Sums of squares for a spin-½ chain with XYY, YYX, XZX and XX terms

Each site n ∈ ℤ has a spin ½, with Pauli matrices Xₙ, Yₙ, Zₙ, and

H = Σₙ [−XₙYₙ₊₁Yₙ₊₂ − YₙYₙ₊₁Xₙ₊₂ − XₙZₙ₊₁Xₙ₊₂ − 0.25 XₙXₙ₊₁].

Bound the ground-state energy per site, e, by writing H as a constant plus squares.

Bounds are rounded outwards (lower ones down, upper ones up). Gaps come from the printed numbers.

Term by term, e ≥ −3.25. Anticommuting terms do better, with a term shared among its translates where that helps: (−X₁Y₂Y₃ − X₃Z₄X₅ − 0.25X₃X₄)² = 2.0625 and (−(1/3)Y₁Y₂X₃ − (1/3)Y₂Y₃X₄ − (1/3)Y₃Y₄X₅)² = 1/3, so e ≥ −√2.0625 − √(1/3) ≥ −2.014.

A square A†A has a nonnegative mean, and a Pauli string's lies in [−1, 1]. Write ≃ for equality once summed over translates.
A = 8 − X₂X₃ − Z₂X₃ − 4X₁Z₂X₃ − 2Y₁Y₂X₃ − 5Y₃Y₄X₅ has A†A = 111 + 8X₁ + 16Z₁X₂ − 16X₂X₃ − 16Z₂X₃ − 64X₁Z₂X₃ − 32Y₁Y₂X₃ − 80Y₃Y₄X₅ ≃ 111 + 8X₁ − 16X₁X₂ − 64X₁Z₂X₃ − 112Y₁Y₂X₃.
B = 2 + 4X₁Z₂ + 4Z₂X₃ − 7X₁Z₂X₃ has B†B = 85 − 56X₁ − 56X₃ + 16X₁Z₂ + 16Z₂X₃ + 32X₁X₃ − 28X₁Z₂X₃ ≃ 85 − 112X₁ + 16X₁Z₂ + 16Z₁X₂ + 32X₁X₃ − 28X₁Z₂X₃.
C = 10 − 2X₃X₄ − 6X₁Y₂Y₃ − 2X₂Y₃Y₄ − 3X₃Y₄Y₅ − 5X₃Z₄X₅ has C†C = 178 − 40X₃X₄ + 30X₄Z₅ − 120X₁Y₂Y₃ − 40X₂Y₃Y₄ − 8X₂Z₃Z₄ − 60X₃Y₄Y₅ − 100X₃Z₄X₅ + 20X₂Z₃X₄X₅ ≃ 178 − 40X₁X₂ + 30X₁Z₂ − 220X₁Y₂Y₃ − 100X₁Z₂X₃ − 8X₁Z₂Z₃ + 20X₁Z₂X₃X₄.
D = 12 − 11X₁Z₂ − 3X₂X₃ + 7X₃X₄ − 7X₁Y₂Y₃ − 7X₂Y₃Y₄ has D†D = 421 − 264X₁Z₂ − 72X₂X₃ + 168X₃X₄ − 42X₂X₄ − 168X₁Y₂Y₃ − 42X₁Z₂Z₃ − 168X₂Y₃Y₄ + 98X₂Z₃Z₄ − 154X₁Z₂X₃X₄ ≃ 421 + 96X₁X₂ − 264X₁Z₂ − 42X₁X₃ − 336X₁Y₂Y₃ + 56X₁Z₂Z₃ − 154X₁Z₂X₃X₄.
The summand of H is then ≃ 0.0089 A†A + 0.0006 B†B + 0.00382 C†C + 0.00047 D†D − 1.91673 − 0.004 X₁ + 0.00008 X₁X₂ − 0.00012 X₁Z₂ − 0.0096 Z₁X₂ + 0.00054 X₁X₃ − 0.00168 X₁Y₂Y₃ − 0.0316 X₁Z₂X₃ + 0.00424 X₁Z₂Z₃ − 0.0032 Y₁Y₂X₃ − 0.00402 X₁Z₂X₃X₄, so e ≥ −1.97581, after subtracting the sizes of the leftover strings.

Matrix-product states of bond dimension χ give e ≤ −1.777 (χ = 2), −1.787 (χ = 4) and −1.791 (χ = 8 to 32). From its unrounded means, the best has ⟨A†A⟩ = 7.69, ⟨B†B⟩ = 27, ⟨C†C⟩ = 9.9 and ⟨D†D⟩ = 81.8. With their weights these contribute 0.068 + 0.016 + 0.038 + 0.038 = 0.160 to its excess of about 0.185 over −1.97581, and the leftover strings the rest. The best product state found has −0.891, which puts the correlation energy at about 0.900. Gaps to −1.791 below are fractions of that.

A semidefinite program finds the best squares built from all strings, of limited length, in a window of sites, with leftover terms of H bounded by their size:

most factors | most sites spanned | window | strings | e ≥ | gap | time
1 | 1 | 4 | 13 | −3.25 | 162% | 0.01 s
1 | 1 | 12 | 37 | −3.25 | 162% | 0.02 s
2 | 2 | 4 | 40 | −2.052 | 29% | 0.02 s
2 | 2 | 10 | 112 | −1.981 | 21% | 0.3 s
2 | 3 | 6 | 100 | −1.846 | 6.1% | 0.2 s
3 | 3 | 4 | 112 | −1.981 | 21% | 0.1 s
3 | 3 | 6 | 208 | −1.806 | 1.7% | 2 s
2 | 3 | 10 | 184 | −1.835 | 4.9% | 2 s

So −1.806 ≤ e ≤ −1.791. The lower bound comes from the row (3, 3, 6), by a separate certificate that is not printed. The row (2, 3, 6) falls from −1.846 to −1.874 when the squares may not use XₙXₙ₊₁ anywhere, −1.869 without Yₙ, −1.865 without XₙYₙ₊₁, −1.865 without YₙXₙ₊₁, −1.860 without XₙZₙ₊₁, −1.860 without ZₙXₙ₊₁, −1.859 without YₙZₙ₊₁ and −1.859 without ZₙYₙ₊₁. Other strings, which it uses no more than these, were not tested.

uncertified mean | best row's optimum | trial state
XₙYₙ₊₁Yₙ₊₂ | 0.484 | 0.467
YₙYₙ₊₁Xₙ₊₂ | 0.484 | 0.467
XₙZₙ₊₁Xₙ₊₂ | 0.781 | 0.800
XₙXₙ₊₁ | 0.223 | 0.226
Xₙ | 0.462 | 0.484
XₙZₙ₊₁ | 0.438 | 0.450
ZₙXₙ₊₁ | 0.438 | 0.450
XₙXₙ₊₂ | 0.115 | 0.139
XₙZₙ₊₁Zₙ₊₂ | −0.070 | −0.057